A sum of squares for a multi-spin Ising model in a transverse field on an infinite decorated chain of three sites per cell

Each site has a spin ½ with Pauli matrices X, Y, Z, and a string is a product of these. H is the sum of h over all shifts of the site numbers by multiples of 3. Enclose the ground-state energy per cell, e₀, for
  (a) h = −Z₁Z₂Z₄Z₆ − 4Z₁Z₃Z₄ − 2Z₁Z₄Z₅ − 3X₁ − 3X₂ − 3X₃
  (b) h = 2Z₁Z₂Z₄Z₆ + 2Z₁Z₃Z₄ + Z₁Z₄Z₅ − X₁ − X₂ − X₃

Bounds are rounded outwards (lower ones down, upper ones up). Unless stated otherwise, percentages come from the rounded numbers as printed.

(a) Giving each term its own lowest eigenvalue, e₀ ≥ −16. The aim is to write the energy as a constant plus squares A†A, whose means cannot be negative. H is unchanged by shifts. Average the ground state over them, and write ≃ between operators that then have equal means. In A†A, two strings with real coefficients leave a cross term only if they commute, and a relative factor i reverses that. Take
  A₁ = 6 − 6X₂ + iZ₄Z₆Y₇ − 3Z₁Z₂Z₇
    A₁†A₁ = 82 − 72X₂ − 36Z₁Z₂Z₇ − 6Z₁Z₂Z₄Z₆X₇
  A₂ = 12 − 2Z₁Z₂Z₄Z₆ − 6Z₄Z₆Z₇ − 9X₆ − X₇ − 3iZ₁Y₃Z₄ + 3iZ₁Z₃Y₄
    A₂†A₂ = 284 − 48Z₁Z₂Z₄Z₆ − 144Z₄Z₆Z₇ − 216X₆ − 24X₇ + 24Z₁Z₂Z₇ + 4Z₁Z₂Z₄Z₆X₇ − 12Z₂Z₃X₄Z₆ − 36Z₁Z₃X₄Z₆Z₇ + 18X₆X₇ − 18X₃X₄ ≃ 284 − 48Z₁Z₂Z₄Z₆ − 144Z₁Z₃Z₄ − 216X₃ − 24X₁ + 24Z₁Z₂Z₇ + 4Z₁Z₂Z₄Z₆X₇ − 12Z₂Z₃X₄Z₆ − 36Z₁Z₃X₄Z₆Z₇
  A₃ = 3 − 2Z₁Z₄Z₅ − 2X₅ + iZ₁Y₄Z₅
    A₃†A₃ = 18 − 12Z₁Z₄Z₅ − 12X₅ − 4X₄ − 4Z₁Y₄Y₅ ≃ 18 − 12Z₁Z₄Z₅ − 12X₂ − 4X₁ − 4Z₁Y₄Y₅
  A₄ = 6 − 3Z₁Z₃Z₄ − 6X₄ − 2iZ₁Z₄Y₅ − 3iY₄Z₆Z₇ − iZ₁Z₂Y₄Z₆
    A₄†A₄ = 95 − 36Z₁Z₃Z₄ − 72X₄ + 18Z₁Z₃X₄Z₆Z₇ + 6Z₂Z₃X₄Z₆ + 24Z₁Y₄Y₅ − 36Z₄Z₆Z₇ − 12Z₁Z₂Z₄Z₆ + 6Z₁Z₂Z₇ ≃ 95 − 72Z₁Z₃Z₄ − 72X₁ + 18Z₁Z₃X₄Z₆Z₇ + 6Z₂Z₃X₄Z₆ + 24Z₁Y₄Y₅ − 12Z₁Z₂Z₄Z₆ + 6Z₁Z₂Z₇
Let W = A₁†A₁ + A₂†A₂ + 12A₃†A₃ + 2A₄†A₄, and compare it with the energy term by term:
operator | coefficient in W | in 72h
Z₁Z₂Z₄Z₆ | −48 + 2·(−12) = −72 | −72
Z₁Z₃Z₄ | −144 + 2·(−72) = −288 | −288
Z₁Z₄Z₅ | 12·(−12) = −144 | −144
X₁ | −24 + 12·(−4) + 2·(−72) = −216 | −216
X₂ | −72 + 12·(−12) = −216 | −216
X₃ | −216 | −216
Z₁Z₂Z₇ | −36 + 24 + 2·6 = 0 | 0
Z₁Z₂Z₄Z₆X₇ | −6 + 4 = −2 | 0
Z₂Z₃X₄Z₆ | −12 + 2·6 = 0 | 0
Z₁Z₃X₄Z₆Z₇ | −36 + 2·18 = 0 | 0
Z₁Y₄Y₅ | 12·(−4) + 2·24 = 0 | 0
1 | 82 + 284 + 12·18 + 2·95 = 772 | 0
So 72h ≃ W − 772 + 2Z₁Z₂Z₄Z₆X₇. As ⟨W⟩ ≥ 0 and no string's mean exceeds 1 in size, e₀ ≥ (−772 − 2)/72 = −43/4 = −10.75.

For an upper bound, start from the state with X₁ = X₂ = X₃ = 1, repeated every three sites. With c = cos θ and s = sin θ, U = exp(iθG/2) has U†PU = cP + i·sPG if P anticommutes with G. Apply U, with all its repeats, in turn for
  G = Z₁Y₃Z₄, c₁ = 12/13, s₁ = 5/13
  G = Z₁Z₄Y₅, c₂ = 24/25, s₂ = 7/25
Only products of the fixed strings have nonzero means in the starting state, so ⟨Z₁Z₂Z₄Z₆⟩ = 0, ⟨Z₁Z₃Z₄⟩ = s₁ = 5/13, ⟨Z₁Z₄Z₅⟩ = s₂ = 7/25, ⟨X₁⟩ = c₁²c₂² = 82944/105625, ⟨X₂⟩ = c₂ = 24/25, ⟨X₃⟩ = c₁ = 12/13. This gives ⟨h⟩ = −4·(5/13) − 2·(7/25) − 3·(82944/105625) − 3·(24/25) − 3·(12/13) ≤ −10.1034.

Hence −10.75 ≤ e₀ ≤ −10.1034, a gap of 6.4% of the trial energy's depth below the spectrum's mean (at 0). A ring of 12 sites gives −10.241 (uncertified). Of the unrounded lower bound's slack in that ring, in shares rounded to add up, the squares in turn hold 27%, 15%, 30%, 22%, and the leftover terms 6%.

(b) Term by term, e₀ ≥ −8. Average as before. Take
  A₁ = 4 + 5Z₁Z₂Z₄Z₆ − iZ₄Y₆Z₇ − 2iZ₁Y₂Z₄Z₆ − iZ₁Z₂Y₄Z₆
    A₁†A₁ = 47 + 40Z₁Z₂Z₄Z₆ − 10Z₁Z₂X₆Z₇ − 20X₂ − 10X₄ + 2Z₁Z₂X₄X₆Z₇ + 4X₂X₄ ≃ 47 + 40Z₁Z₂Z₄Z₆ − 10Z₁Z₂X₆Z₇ − 20X₂ − 10X₁ + 2Z₁Z₂X₄X₆Z₇ + 4X₂X₄
  A₂ = 6 + 5Z₄Z₆Z₇ − 4X₆ − iY₄Z₆Z₇ + 2iZ₁Z₂Z₄Y₆
    A₂†A₂ = 82 + 60Z₄Z₆Z₇ − 48X₆ − 10X₄ + 20Z₁Z₂X₆Z₇ + 8Y₄Y₆Z₇ + 16Z₁Z₂Z₄Z₆ − 4Z₁Z₂X₄X₆Z₇ ≃ 82 + 60Z₁Z₃Z₄ − 48X₃ − 10X₁ + 20Z₁Z₂X₆Z₇ + 8Y₁Y₃Z₄ + 16Z₁Z₂Z₄Z₆ − 4Z₁Z₂X₄X₆Z₇
  A₃ = 4 + 4Z₁Z₄Z₅ − X₅ − iZ₁Y₄Z₅
    A₃†A₃ = 34 + 32Z₁Z₄Z₅ − 8X₅ − 8X₄ + 2Z₁Y₄Y₅ ≃ 34 + 32Z₁Z₄Z₅ − 8X₂ − 8X₁ + 2Z₁Y₄Y₅
  A₄ = 2 + 2X₂ − 10X₄ + 9iZ₁Z₃Y₄ + 2iZ₄Y₆Z₇
    A₄†A₄ = 193 + 8X₂ − 40X₄ − 40X₂X₄ + 180Z₁Z₃Z₄ − 40Y₄Y₆Z₇ ≃ 193 + 8X₂ − 40X₁ − 40X₂X₄ + 180Z₁Z₃Z₄ − 40Y₁Y₃Z₄
Let W = 10A₁†A₁ + 5A₂†A₂ + 6A₃†A₃ + A₄†A₄:
operator | in W | in 240h
Z₁Z₂Z₄Z₆ | 10·40 + 5·16 = 480 | 480
Z₁Z₃Z₄ | 5·60 + 180 = 480 | 480
Z₁Z₄Z₅ | 6·32 = 192 | 240
X₁ | 10·(−10) + 5·(−10) + 6·(−8) − 40 = −238 | −240
X₂ | 10·(−20) + 6·(−8) + 8 = −240 | −240
X₃ | 5·(−48) = −240 | −240
Z₁Z₂X₆Z₇ | 10·(−10) + 5·20 = 0 | 0
Z₁Z₂X₄X₆Z₇ | 10·2 + 5·(−4) = 0 | 0
X₂X₄ | 10·4 − 40 = 0 | 0
Y₁Y₃Z₄ | 5·8 − 40 = 0 | 0
Z₁Y₄Y₅ | 6·2 = 12 | 0
1 | 10·47 + 5·82 + 6·34 + 193 = 1277 | 0
So 240h ≃ W − 1277 + 48Z₁Z₄Z₅ − 2X₁ − 12Z₁Y₄Y₅. Thus e₀ ≥ (−1277 − 48 − 2 − 12)/240 = −1339/240 ≥ −5.5792.

For an upper bound, start from the uniform mixture with Z₁Z₃Z₄ = Z₁Z₄Z₅ = Z₁Z₂Z₄Z₆ = −1, repeated every three sites. Apply U, with all its repeats, in turn for
  G = Z₁Z₄Y₅, c₁ = 24/25, s₁ = 7/25
  G = Z₁Y₃Z₄, c₂ = 24/25, s₂ = 7/25
Then ⟨Z₁Z₂Z₄Z₆⟩ = −c₁c₂ = −576/625, ⟨Z₁Z₃Z₄⟩ = −c₂ = −24/25, ⟨Z₁Z₄Z₅⟩ = −c₁ = −24/25, ⟨X₁⟩ = 0, ⟨X₂⟩ = s₁ = 7/25, ⟨X₃⟩ = s₂ = 7/25. This gives ⟨h⟩ = 2·(−576/625) + 2·(−24/25) − 24/25 − 7/25 − 7/25 = −5.2832.

Hence −5.5792 ≤ e₀ ≤ −5.2832, a gap of 5.6% of the trial energy's depth below the spectrum's mean (at 0). A ring of 12 sites gives −5.350. The squares hold 19%, 11%, 8%, 31%, and the leftover terms 31%.